Lowest level of a polyomino of 17 squares with attractive walls

· · · A ·
B C D E F
G H I J ·
K L M N ·
· O P Q ·

In the union of these 17 unit squares, a particle has the energy ∫|∇ψ|² + ∮αψ², so that ∂ψ/∂n + αψ = 0 on the boundary. Here α = −1 on every wall. Bound the lowest eigenvalue λ, in the continuum. How does λ respond to a change of one wall?

Bounds are rounded outwards (lower ones down, upper ones up). Gaps come from the printed bounds.

A constant ψ gives λ ≤ (−1×20)/17 = −20/17. Along a straight run of squares, the energy per unit probability is at least the lowest level of an interval with the same length and end coefficients.

direction | runs | length | α at the ends | level ≥
along x | A | 1 | −1, −1 | −2.383
along x | BCDEF | 5 | −1, −1 | −1.026
along x | GHIJ, KLMN | 4 | −1, −1 | −1.067
along x | OPQ | 3 | −1, −1 | −1.170
along y | AEJNQ | 5 | −1, −1 | −1.026
along y | BGK | 3 | −1, −1 | −1.170
along y | CHLO, DIMP | 4 | −1, −1 | −1.067
along y | F | 1 | −1, −1 | −2.383

No square's two runs are cheaper than A's, so slicing gives λ ≥ −3.409.

From above, try a piecewise bilinear ψ with these corner values:

 ·  ·  · 18 18  ·
 0  0  1  4  7 18
 0  0  0  1  4 18
 0  0  0  0  1  ·
 0  0  0  0  0  ·
 ·  0  0  0  0  ·

Summed over A to Q, ∫|∇ψ|² = (960 + 0 + 4 + 52 + 108 + 960 + 0 + 0 + 4 + 52 + 0 + 0 + 0 + 4 + 0 + 0 + 0)/6 = 1072/3 and ∫ψ² = (5448 + 0 + 4 + 106 + 630 + 5448 + 0 + 0 + 4 + 106 + 0 + 0 + 0 + 4 + 0 + 0 + 0)/36 = 5875/18. The integral of ψ² is 1270 where α = −1. So λ ≤ −16428/5875 ≤ −2.796.

Hersch's method gives each shared edge its own number p, and adds p∫ψ² over that edge to the energy on one side and −p∫ψ² on the other, which changes nothing in total. Each square then separates into intervals with these Robin coefficients at their ends (α at walls), and λ is at least the lowest square's level. The table gives each interval's two coefficients and its ground state, with rounded constants and coordinates measured within the square, and adds up the exact levels, each rounded down.

square | x ends: ground state | y ends: ground state | level ≥
A | (−1, −1): cosh(1.54x − 0.77) | (1.3, −1): sinh(0.956y + 0.94) | −2.383 − 0.914 = −3.297
B | (−1, −0.9): cosh(1.50(1−x) − 0.69) | (0.9, −1): cosh(1.02y + 1.4) | −2.248 − 1.033 = −3.281
C | (0.9, −1.4): cosh(1.44x + 0.74) | (1.1, −1): sinh(0.985y + 1.4) | −2.065 − 0.970 = −3.035
D | (1.4, −1.5): cosh(1.51x + 1.7) | (1.2, −1): sinh(0.970y + 1.1) | −2.267 − 0.941 = −3.208
E | (1.5, −1.3): sinh(1.28x + 1.3) | (1.5, −1.3): sinh(1.28y + 1.3) | −1.651 − 1.651 = −3.302
F | (1.3, −1): sinh(0.956x + 0.94) | (−1, −1): cosh(1.54y − 0.77) | −0.914 − 2.383 = −3.297
G | (−1, −0.8): cosh(1.46(1−x) − 0.62) | (0.4, −0.9): cosh(1.01y + 0.42) | −2.125 − 1.020 = −3.145
H | (0.8, −1.4): cosh(1.45x + 0.62) | (1.1, −1.1): exp(1.1y) | −2.090 − 1.210 = −3.300
I | (1.4, −1.2): sinh(1.18x + 1.2) | (1.4, −1.2): sinh(1.18y + 1.2) | −1.395 − 1.395 = −2.790
J | (1.2, −1): sinh(0.970x + 1.1) | (1.4, −1.5): cosh(1.51y + 1.7) | −0.941 − 2.267 = −3.208
K | (−1, −0.1): cosh(1.23(1−x) − 0.082) | (−1, −0.4): cosh(1.31(1−y) − 0.31) | −1.503 − 1.726 = −3.229
L | (0.1, −1.1): cosh(1.26x + 0.079) | (0.1, −1.1): cosh(1.26y + 0.079) | −1.592 − 1.592 = −3.184
M | (1.1, −1.1): exp(1.1x) | (0.8, −1.4): cosh(1.45y + 0.62) | −1.210 − 2.090 = −3.300
N | (1.1, −1): sinh(0.985x + 1.4) | (0.9, −1.4): cosh(1.44y + 0.74) | −0.970 − 2.065 = −3.035
O | (−1, −0.4): cosh(1.31(1−x) − 0.31) | (−1, −0.1): cosh(1.23(1−y) − 0.082) | −1.726 − 1.503 = −3.229
P | (0.4, −0.9): cosh(1.01x + 0.42) | (−1, −0.8): cosh(1.46(1−y) − 0.62) | −1.020 − 2.125 = −3.145
Q | (0.9, −1): cosh(1.02x + 1.4) | (−1, −0.9): cosh(1.50(1−y) − 0.69) | −1.033 − 2.248 = −3.281

Hence λ ≥ −3.302, set by E. Subdividing tightens this. Each row below uses the optimal p on its grid for the lower bound, and Rayleigh–Ritz with piecewise biquadratic functions for the upper one. Graded parts grow as 1:3:5:… from both ends.

parts per side | numbers p | functions | lower | upper | gap/(−upper) | time
1 | 24 | 89 | −3.296 | −3.229 | 2.1% | 10 ms
2 equal | 116 | 313 | −3.262 | −3.238 | 0.74% | 20 ms
4 graded | 504 | 1169 | −3.2480 | −3.2414 | 0.20% | 60 ms
8 graded | 2096 | 4513 | −3.2439 | −3.2421 | 0.056% | 0.2 s
16 graded | 8544 | 17729 | −3.24265 | −3.24221 | 0.014% | 1.3 s

With a single wall changed, the same two methods give these enclosures of λ, for seven of the twelve walls.

wall | α | lower | upper
right of JNQ | −1 → 0 | −3.233 | −3.231
left of O | −1 → 0 | −3.243 | −3.242
bottom of OPQ | −1 → 0 | −3.243 | −3.242
top of F | −1 → 0 | −3.066 | −3.064
right of F | −1 → 0 | −3.075 | −3.073
top of A | −1 → 0 | −3.075 | −3.073
top of BCD | −1 → 0 | −3.233 | −3.231